Casimir bounds for Mn₁₃ as a ring of 13 with third-neighbour bonds

All 13 sites are Mn³⁺ (s = 2). H = Σ J Sᵢ·Sⱼ over 26 bonds (model values, cm⁻¹):
J = 20 on 1–4, 1–11, 2–5, 2–12, 3–6, 3–13, 4–7, 5–8, 6–9, 7–10, 8–11, 9–12, 10–13
J = 12 on 1–2, 1–13, 2–3, 3–4, 4–5, 5–6, 6–7, 7–8, 8–9, 9–10, 10–11, 11–12, 12–13
Bound E₀, the lowest of its 1.2×10⁹ energies, by splitting H into solvable pieces.

Bounds, including those in the coupled state's steps, are rounded outwards (lower ones down, upper ones up). Gaps, the slack and its shares come from the printed numbers.

If H is a sum of pieces, E₀ is at least the sum of their lowest eigenvalues. S(A) sums the spins on the sites A, so S(A)² = Σ s(s+1) + 2Σ Sᵢ·Sⱼ. Two such spins of sizes a and b, coupled to c (written a ⊗ b → c), have S(A)·S(B) = [c(c+1) − a(a+1) − b(b+1)]/2. Images are under the 26 symmetries generated by (2 13)(3 12)(4 11)(5 10)(6 9)(7 8) and (1 2 3 4 5 6 7 8 9 10 11 12 13).

Minimizing each bond, E₀ ≥ −13×12×2×(2 + 1) − 13×20×2×(2 + 1) = −2496. That would need S₁·S(2,4,11,13) = −4×6 = −24, below its minimum −18.

A star is a site with some of its neighbours. A linear program shares the couplings among stars:
  2 S₁·S(2,4,11,13) ≥ −2×2×(8 + 1) = −36 [13 images]
  4 S₁·S(2,4,11) ≥ −4×2×(6 + 1) = −56 [26 images]
Pairs in several pieces get their full J: 2×4 + 2×2 = 12 on 1–2; 4×4 + 2×2 = 20 on 1–4 (and pairs equivalent by symmetry). So E₀ ≥ −13×36 − 26×56 = −1924. Bicliques such as S(1,3)·S(2,4,13) gain nothing.

S(A)², S(B)² and S(A)·S(B) commute, so mixed pieces are solvable too, bonded or not:
  −0.9 S₁·S(2,3,5,8,12) + 0.225 S(2,3,5,8,12)² is least at 2 ⊗ 4 → 6: −0.9×8 + 0.225×20 = −2.7 [26 images]
  −0.2 S(1,4)·S(5,8,10,13) + 0.1 S(1,4)² + 0.075 S(5,8,10,13)² is least at 0 ⊗ 0 → 0: −0.2×0 + 0.1×0 + 0.075×0 = 0 [13 images]
  7.05 S₁·S(2,4,11,13) + 0.9 S(2,4,11,13)² is least at 2 ⊗ 7 → 5: 7.05×(−16) + 0.9×56 = −62.4 [13 images]
  −0.7 S(1,4)·S(5,6,8) + 0.525 S(1,4)² + 0.15 S(5,6,8)² is least at 4 ⊗ 6 → 10: −0.7×24 + 0.525×20 + 0.15×42 = 0 [26 images]
  −2.05 S₁·S₃ ≥ −2.05×2×2 = −8.2 [13 images]
  0.05 S₁·S₆ ≥ −0.05×2×(2 + 1) = −0.3 [13 images]
Pairs in several pieces get their full J: 2×7.05 + 2×0.45 + 2×0.3 − 2×0.2 − 2×0.7 − 2×0.9 = 12 on 1–2; 3×1.8 + 2×0.45 + 2×0.3 + 0.15 − 2×0.7 − 4×0.9 − 2.05 = 0 on 1–3; 2×7.05 + 2×1.05 + 6×0.45 + 2×0.3 + 0.2 + 2×0.15 = 20 on 1–4; 2×1.8 + 4×0.45 − 4×0.2 − 4×0.7 − 2×0.9 = 0 on 1–5; 2×0.45 + 3×0.15 + 0.05 − 2×0.7 = 0 on 1–6; 1.8 + 4×0.45 − 2×0.2 − 2×0.7 − 2×0.9 = 0 on 1–7 (and pairs equivalent by symmetry). Subtract the squares' s(s+1) terms, 121.55×6 = 729.3. So E₀ ≥ −26×2.7 − 13×62.4 − 13×8.2 − 13×0.3 − 729.3 = −1721.2.

Any state's mean energy bounds E₀ from above. A collinear state with 2, 4, 6, 8, 10, 12 down frustrates 1–11, 1–13, 2–12, 3–13 and gives −10×80 − 12×48 + 48 + 3×80 = −1088. In a coupled state Sᵢ acts as gᵢS(A) (projection theorem), with g = 1 at first. Joining A to B adds the energy K times the product S(A)·S(B), where K = Σ J gᵢgⱼ over the bonds between them:
  Align S(1,3,12) to 6: g = 1/3.
  Align S(4,6,8) to 6: g = 1/3.
  Align S(5,7) to 4: g = 1/2.
  Align S(9,11,13) to 6: g = 1/3.
  S(4,6,8) with S(5,7), 6 ⊗ 4 → 2: product (6 − 42 − 20)/2 = −28, K = 4×12×(1/3)×(1/2) + 2×20×(1/3)×(1/2) = 44/3, energy −1232/3; g scales by (42 − 28)/6 = 7/3 and −4/3.
  S(9,11,13) with S₁₀, 6 ⊗ 2 → 4: product (20 − 42 − 6)/2 = −14, K = 2×12×(1/3) + 20×(1/3) = 44/3, energy −616/3; g scales by (42 − 14)/20 = 7/5 and −2/5.
  S(4…8) with S(9,10,11,13), 2 ⊗ 4 → 4: product (20 − 6 − 20)/2 = −3, K = 2×20×(7/15)×(7/9) + 20×(−2/3)×(−2/5) + 12×(7/15)×(7/9) = 3268/135, energy −3268/45; g scales by (6 − 3)/20 = 3/20 and 17/20.
  S₂ with S(4…11,13), 2 ⊗ 4 → 6: product (42 − 6 − 20)/2 = 8, K = 20×(−1/10) = −2, energy −16; g scales by (6 + 8)/42 = 1/3 and 2/3.
  S(1,3,12) with S(2,4…11,13), 6 ⊗ 6 → 0: product (0 − 42 − 42)/2 = −42, K = 2×12×(1/3)×(1/3) + 2×20×(7/90)×(1/3) + 3×20×(119/450)×(1/3) + 3×12×(119/450)×(1/3) + 12×(7/90)×(1/3) + 20×(1/3)×(1/3) = 9922/675, energy < −617.3.
So E₀ ≤ −1232/3 − 616/3 − 3268/45 − 16 − 617.3 < −1321.9, with S = 0.

method | certified E₀ | relative gap to −1574.6
26 bonds | ≥ −2496.0 | 59%
+ 143 stars | ≥ −1924.0 | 22%
+ 39 bicliques | ≥ −1924.0 | 22%
104 pieces as above | ≥ −1721.2 | 9.3%
best mixed pieces found on pairs, ≤ 6 connected sites, stars or bicliques (0.1 s) | ≥ −1716.1 | 9.0%
SDP, ⟨O†O⟩ ≥ 0 for O linear in the spins (6 moments, <0.1 s) | ≥ −2076.5 | 32%
SDP, O quadratic (153 moments, 0.2 s) | ≥ −1598.7 | 1.5%
collinear | ≤ −1088.0 | 31%
coupled | ≤ −1321.9 | 16%
matrix-product state (80 multiplets kept, S = 0, 4 s) | ≤ −1574.6 | 0

Uncertified ⟨Sᵢ·Sⱼ⟩, averaged over images, in the matrix-product state (coupled state in brackets): −4.23 (−3.89) on 1–2, −3.52 (−2.75) on 1–4. The last split's slack, −1574.6 + 1721.2 = 146.6, divides among its pieces by how far their means in that state (from unrounded correlations) exceed their minima:
piece | mean | minimum | share with images
−0.7 S(1,4)·S(5,6,8) + 0.525 S(1,4)² + 0.15 S(5,6,8)² | 2.12 | 0 | 38%
−0.9 S₁·S(2,3,5,8,12) + 0.225 S(2,3,5,8,12)² | −1.36 | −2.7 | 24%
7.05 S₁·S(2,4,11,13) + 0.9 S(2,4,11,13)² | −60.28 | −62.4 | 19%
−2.05 S₁·S₃ | −7.06 | −8.2 | 10%
−0.2 S(1,4)·S(5,8,10,13) + 0.1 S(1,4)² + 0.075 S(5,8,10,13)² | 0.87 | 0 | 8%
0.05 S₁·S₆ | −0.07 | −0.3 | 2%
Rounding makes the shares total 101%.